Symmetry sectors of the spin-1/2 XXZ model on a triangle with three tails

The bonds ⟨ij⟩ are 1–2, 1–3, 1–4, 2–3, 2–5, 3–6. H = Σ J [SᵢˣSⱼˣ + SᵢʸSⱼʸ + Δ SᵢᶻSⱼᶻ], in the sector whose total Sᶻ is N below its maximum. Enclose the lowest eigenvalue E₀, and find its symmetry, for
  N = 3; J = 4; Δ = 3

Bounds are rounded outwards (lower ones down, upper ones up), and the distance from E₀ to the levels of any other sector is rounded down.

Split the 20 states by their signs under the site swap (1 2)(4 5) and ↑ ↔ ↓. In a sector, the amplitudes of a few configurations fix the rest, and each row below gives Hψ at one of them.

Sector (+ +), on ↓↓↓↑↑↑, ↓↓↑↓↑↑, ↓↓↑↑↑↓, ↓↑↓↓↑↑, ↓↑↓↑↓↑, ↓↑↓↑↑↓: [[0, 0, 2, 0, 4, 0], [0, 0, 0, 2, 2, 2], [2, 0, −12, 0, 4, 4], [0, 2, 0, 2, 2, 0], [2, 2, 2, 2, −10, 0], [0, 2, 2, 0, 0, 2]]. Its characteristic polynomial is x⁶ + 18x⁵ − 8x⁴ − 792x³ + 1040x² + 2752x − 3072 = (x³ + 14x² − 12x − 64)(x³ + 4x² − 52x + 48). At x = −14.6 − u, x³ + 14x² − 12x − 64 is −(u³ + 29.8u² + 218.68u + 16.696), which has no zero for u ≥ 0, and at x = −14.5 it has the other sign, 4.875. At x = −10 − u, x³ + 4x² − 52x + 48 is −(u³ + 26u² + 168u + 32). So the lowest root lies between −14.6 and −14.5.

Sector (+ −), on ↓↓↓↑↑↑, ↓↓↑↓↑↑, ↓↓↑↑↑↓, ↓↑↓↓↑↑, ↓↑↓↑↓↑, ↓↑↓↑↑↓: [[0, 0, 2, 0, 4, 0], [0, 0, 0, 2, 2, −2], [2, 0, −12, 0, −4, 4], [0, 2, 0, −2, 2, 0], [2, 2, −2, 2, −14, 0], [0, −2, 2, 0, 0, 2]]. Its polynomial is x⁶ + 26x⁵ + 120x⁴ − 664x³ − 1904x² + 2880x = x(x − 4)(x² + 16x − 20)(x² + 14x + 36). The factor x² + 16x − 20 first vanishes at −8 − 2√21 ≈ −17.17 and x² + 14x + 36 first vanishes at −7 − √13 ≈ −10.61. The lowest root is −8 − 2√21 ≈ −17.1652.

Sector (− +), on ↓↓↑↓↑↑, ↓↑↓↓↑↑, ↓↑↓↑↓↑, ↓↑↓↑↑↓: [[0, 2, −2, −2], [2, −2, −2, 0], [−2, −2, −14, 0], [−2, 0, 0, −2]]. Its polynomial is x⁴ + 18x³ + 44x² − 112x − 256 = (x + 4)(x³ + 14x² − 12x − 64). At x = −14.6 − u, x³ + 14x² − 12x − 64 is −(u³ + 29.8u² + 218.68u + 16.696), and at x = −14.5 it is 4.875. The factor x + 4 vanishes at −4. So the lowest root lies between −14.6 and −14.5.

Sector (− −), on ↓↓↑↓↑↑, ↓↑↓↓↑↑, ↓↑↓↑↓↑, ↓↑↓↑↑↓: [[0, 2, −2, 2], [2, 2, −2, 0], [−2, −2, −10, 0], [2, 0, 0, −2]]. Each diagonal entry, less the sizes of the rest of its row, gives the start of a Gershgorin disc: −6, −2, −14, −4. So no level is below −14.

So E₀ = −8 − 2√21 ≈ −17.1652, in sector (+ −). Every level of the other sectors is at least 2.56 higher. A bound from the fully symmetric sector alone would have been false.